A moment hierarchy for spins 2 on a triakis octahedron

All 14 sites have spin s = 2. H = Σ J Sᵢ·Sⱼ over 36 bonds:
J = 1 on the path 1–2–…–13, 1–4, 1–12, 2–4, 2–6, 2–7, 2–8, 2–12, 2–14, 3–6, 4–6, 4–10, 4–12, 4–13, 5–10, 6–8, 6–9, 6–10, 8–10, 8–11, 8–12, 8–14, 10–12, 10–13, 12–14
It has 6.1×10⁹ states and 48 site symmetries. Enclose its ground-state energy E₀.

Bounds are rounded outwards (lower ones down, upper ones up). Gaps and percentages come from the printed bounds.

Luttinger–Tisza. The matrix J has det(x − J) = x⁴(x + 2)⁶(x − 2)³(x − 6). Its lowest eigenvalue is −2 (6-fold), so J + μ ⪰ 0 for μ = 2. Then H + ½Σ μSᵢ² is a sum of squares, and E₀ ≥ −½Σ μ s(s+1) = −½(14×2×6) ≥ −84.000. With s² instead, unentangled states have ⟨H⟩ ≥ −56.000.

Or split H into solvable pieces and their symmetry images, and add up the minima. S(A) sums the spins on the sites A:
  0.5 S₂·S(1,3,7,14) ≥ −0.5×2×(8 + 1) = −9 [6 images]
  0.25 S(1,2,4,12)² ≥ 0 [8 images]
Pairs in several pieces get their full J: 2×0.5 = 1 on 1–2, 2–4 (and pairs equivalent by symmetry). Subtract the squares' s(s+1) terms, 8×6 = 48. So E₀ ≥ −6×9 − 48 = −102.

From above, couple spins of sizes a and b to c (a ⊗ b → c), step by step. In a coupled state Sᵢ acts as gᵢS(A) (projection theorem), with g = 1 at first. Joining A to B adds the energy K times the product S(A)·S(B), where K = Σ J gᵢgⱼ over the bonds between them:
  Align S(1,3,5,13) to 8: g = 1/4.
  Align S(2,10) to 4: g = 1/2.
  Align S(6,12) to 4: g = 1/2.
  Align S(7,9,11,14) to 8: g = 1/4.
  S(7,9,11,14) with S₈, 8 ⊗ 2 → 6: product (42 − 72 − 6)/2 = −18, K = 4×1×(1/4) = 1, energy −18; g scales by (72 − 18)/42 = 9/7 and −2/7.
  S(1,3,5,13) with S₄, 8 ⊗ 2 → 6: product (42 − 72 − 6)/2 = −18, K = 4×1×(1/4) = 1, energy −18; g scales by (72 − 18)/42 = 9/7 and −2/7.
  S(2,10) with S(6,12), 4 ⊗ 4 → 4: product (20 − 20 − 20)/2 = −10, K = 4×1×(1/2)×(1/2) = 1, energy −10; g scales by 1/2 and 1/2.
  S(1,3,4,5,13) with S(7,8,9,11,14), 6 ⊗ 6 → 12: product (156 − 42 − 42)/2 = 36, K = 0, energy 0; g scales by 1/2 and 1/2.
  S(1,3,4,5,7,8,9,11,13,14) with S(2,6,10,12), 12 ⊗ 4 → 8: product (72 − 156 − 20)/2 = −52, K = 16×1×(9/56)×(1/4) + 8×1×(−1/7)×(1/4) = 5/14, energy −130/7.
So E₀ ≤ −2×18 − 10 − 130/7 = −452/7, with S = 8.

Matrix-product states of spin 7 keeping 10, 30, 100 and 300 multiplets (34 s) certify E₀ ≤ −65.231, −67.154, −68.081 and −68.377. From below, minimize ⟨H⟩ over moments that obey ⟨O†O⟩ ≥ 0 for O in a growing span of operators, and two commutator conditions that any ground state meets. Quadratics are Sᵢ·Sⱼ, Sᵢ×Sⱼ and the symmetric traceless tensors SᵢᵃSⱼᵇ (also with i = j). Gaps are relative to the best trial energy, −68.377:
  the identity and the 14 spins, which is Luttinger–Tisza with the best μ (7 moments, <0.1 s): E₀ ≥ −84.000, gap 23%
  + quadratics on the 36 bonds (69 moments, <0.1 s): E₀ ≥ −72.338, gap 5.8%
  + quadratics on 87 pairs within distance 2 (145 moments, 0.2 s): E₀ ≥ −71.334, gap 4.3%
  + quadratics on all 91 pairs (145 moments, 0.2 s): E₀ ≥ −71.189, gap 4.1%
  + ⟨[H, Sᵢ·Sⱼ×Sₖ]⟩ = 0 (145 moments, 0.1 s): E₀ ≥ −71.075, gap 3.9%
  + ⟨[O†, [H, O]]⟩ ≥ 0 (145 moments, 0.5 s): E₀ ≥ −70.798, gap 3.5%
  + Sᵢ(Sⱼ·Sₖ) and Sᵢ·Sⱼ×Sₖ on connected sites (1394 moments, 6 s): E₀ ≥ −69.573, gap 1.7%
So −4.9695 ≤ E₀/14 ≤ −4.8840. Entanglement gains at least −56 + 68.377 = 12.377, and the enclosure's width, 1.196, is 9.7% of that.

The quadratics gain 12.811 in reaching −71.189. That bound falls to −73.694 (20% of the gain lost) without Sᵢ·Sⱼ, falls to −82.776 (90% of the gain lost) without Sᵢ×Sⱼ and falls to −71.192 (under 1% of the gain lost) without the tensors.

Uncertified mean ⟨Sᵢ·Sⱼ⟩ in the last relaxation (trial state in brackets):
  distance 1: −3.28 (−3.14) on 24 pairs like 1–2, 0.77 (0.58) on 12 pairs like 2–4
  distance 2: 2.97 (3.40) on 12 pairs like 1–3, 1.95 (2.84) on 12 pairs like 1–5, −0.70 (−1.46) on 24 pairs like 1–6, 0.31 (1.78) on 3 pairs like 2–10
  distance 3: 0.94 (2.31) on 4 pairs like 1–9
The pieces' gap of 49% arises as the trial state's unrounded correlations give 0.5 S₂·S(1,3,7,14) ≈ −6.3 against −9 and 0.25 S(1,2,4,12)² ≈ 2.2 against 0.

With ⟨H⟩ at most the trial energy, quadratics and commutators certify that in any ground state ⟨Sᵢ·Sⱼ⟩, averaged over the 12 pairs like 2–4, is in [−0.61, 2.01], which leaves its sign open. Likewise 1.5 ≤ S(S+1) ≤ 85.7, so the total spin is between 1 and 8.